Two qubits with XY exchange, and one mode with transverse coupling

With Pauli matrices X, Y, Z and an untruncated oscillator a, in units of a's quantum,
H = 0.5(Z₁ + Z₂) − 0.5(X₁X₂ + Y₁Y₂) + a†a + 0.5(X₁ + X₂)(a + a†).
Bound the ground energy E from below, by sums of squares and by constraints on the ground state's moments.

Bounds are rounded outwards (lower ones down, upper ones up). Gaps and percentages come from the printed numbers, unless stated otherwise.

H is real and commutes with Z₁Z₂(−1)^(a†a) and the relabelling (2 → 1, 1 → 2). A Ritz state with up to 12 quanta gives E ≤ −1.75093130, which is S ≈ 0.751 below the uncoupled level at −1.000. Dropping the square A†A with A = 0.5(X₁ + X₂) + a leaves −0.5 + 0.5(Z₁ + Z₂) − X₁X₂ − 0.5Y₁Y₂, so E ≥ −2.0000, a gap of 0.33 S.

Any other squares A†A may be dropped too, if what remains acts on the qubits alone. Letting A combine a, a† and qubit operators of the same symmetry gives −1.8028, closing 79% of that gap. Further terms in A, the best pair first, with the runners-up in brackets:
Z₁Z₂a and Z₁Z₂a†: −1.7626, 95% closed (in their place, the pair with Y₁Y₂a would reach about −1.7664 and that with X₁X₂a −1.8007).

Rounded, such a certificate is H = R + Σ Qᵢⱼvᵢ†vⱼ, with Q positive semidefinite and given by its lower triangle:
v = (X₁ + X₂, i(Y₁ + Y₂), X₁Z₂ + Z₁X₂, i(Y₁Z₂ + Z₁Y₂), a, a†, Z₁Z₂a, Z₁Z₂a†),
Q = [0.148; −0.065, 0.083; 0.041, −0.075, 0.083; −0.068, 0.041, −0.065, 0.148; 0.224, −0.031, −0.031, −0.026, 0.482; 0.026, −0.031, 0.031, −0.026, 0, 0.018; −0.026, −0.031, −0.031, 0.224, 0.017, 0, 0.482; −0.026, 0.031, −0.031, 0.026, 0, −0.017, 0, 0.018].
Expanding reproduces H's terms with oscillators, here up to adjoints and relabelling:
X₁a: 0.224 + 0.026 + 0.224 + 0.026 = 0.5
a†a: 0.482 + 0.018 + 0.482 + 0.018 = 1
iY₁a: 0.031 − 0.031 + 0.031 − 0.031 = 0
X₁Z₂a: −0.031 + 0.031 − 0.031 + 0.031 = 0
iY₁Z₂a: 0.026 − 0.026 + 0.026 − 0.026 = 0
Z₁Z₂a†a: 2·0.017 − 2·0.017 = 0
What remains is R = −0.96 + 0.076(Z₁ + Z₂) − 0.792X₁X₂ − 0.56Y₁Y₂ − 0.538Z₁Z₂, whose lowest eigenvalue gives E ≥ −1.776. This short version closes 90% of the first gap.

Allowing every A that is linear in the oscillator is the same as minimizing ⟨H⟩ over moments of degree 2 with all ⟨A†A⟩ ≥ 0, and gives −1.7626. An eigenstate also has ⟨[H, O]⟩ = 0, which that optimum violates. Of the most violated cases, these four gain most, with shares from unrounded bounds:
[H, X₁a] = −0.5 − 0.5X₁X₂ − X₁a + iY₁a + iZ₁Y₂a has the mean 0.043. Imposed alone, it closes 15% of what is left.
[H, X₁X₂a²] = −X₁a − X₂a − 2X₁X₂a² + i(X₁Y₂a² + Y₁X₂a²) has the mean 0.094. Imposed alone, it closes 6.3% of what is left.
[H, X₁Z₂a] = −0.5Z₂ − 0.5iX₁Y₂ + iY₂a − X₁Z₂a + iY₁Z₂a − i(X₁Y₂a² + X₁Y₂a†a) has the mean −0.013. Imposed alone, it closes 1.1% of what is left.
[H, iY₁Z₂a] = 0.5(Y₁Y₂ − Z₁Z₂) + X₂a + X₁Z₂a − iY₁Z₂a + Y₁Y₂a² + Y₁Y₂a†a − Z₁Z₂a² − Z₁Z₂a†a has the mean 0.043. Imposed alone, it closes under 1% of what is left.
A ground state has ⟨O†[H, O]⟩ ≥ 0 as well, since O cannot lower its energy. One case limits the fourth moment:
O = a²: ⟨X₁a†²a + X₂a†²a + 2a†²a²⟩ ≤ 0.

In the table O runs over the products whose commutator fits the degree, and ⟨Oᵢ†[H, Oⱼ]⟩ is a positive matrix.
constraints | moments | lower bound | gap/S | time
degree 2: squares | 19 | −1.7626 | 0.016 | 8 ms
and [H, O] | 19 | −1.7520 | 0.0014 | 10 ms
and O†[H, O] | 19 | −1.7520 | 0.0014 | 30 ms
degree 4: squares alone | 44 | −1.7626 | 0.016 | 20 ms
and O†[H, O] for O = a² | 44 | −1.75130 | 4.9e-4 | 20 ms
and [H, O] | 44 | −1.751000 | 9.1e-5 | 20 ms
and O†[H, O] | 44 | −1.75093218* | 1.2e-6 | 70 ms
*Proved, but the solver was too inaccurate to tell whether these constraints give more.
Squares of degree 4 alone gain nothing, as their quartic terms cannot cancel. The solver's residuals are bounded with the ground state's ‖aᵏψ‖ ≤ 1, which follows from taking those powers for O. Maximizing ⟨H⟩ under the last row's constraints gives E ≤ −1.750920 with no trial state.

With ⟨H⟩ held below the Ritz bound, the sixth row encloses these moments of the equal mixture of ground states:
moment | first row's optimum (uncertified) | proved
⟨Z₁⟩ | −0.178 | [−0.216, −0.214]
⟨X₁X₂⟩ | 0.945 | [0.9241, 0.9249]
⟨Y₁Y₂⟩ | 0.420 | [0.373, 0.376]
⟨X₁a⟩ | −0.855 | [−0.8349, −0.8345]
⟨a²⟩ | 0.855 | [0.8345, 0.8349]
⟨a†a⟩ | 0.808 | [0.7826, 0.7833]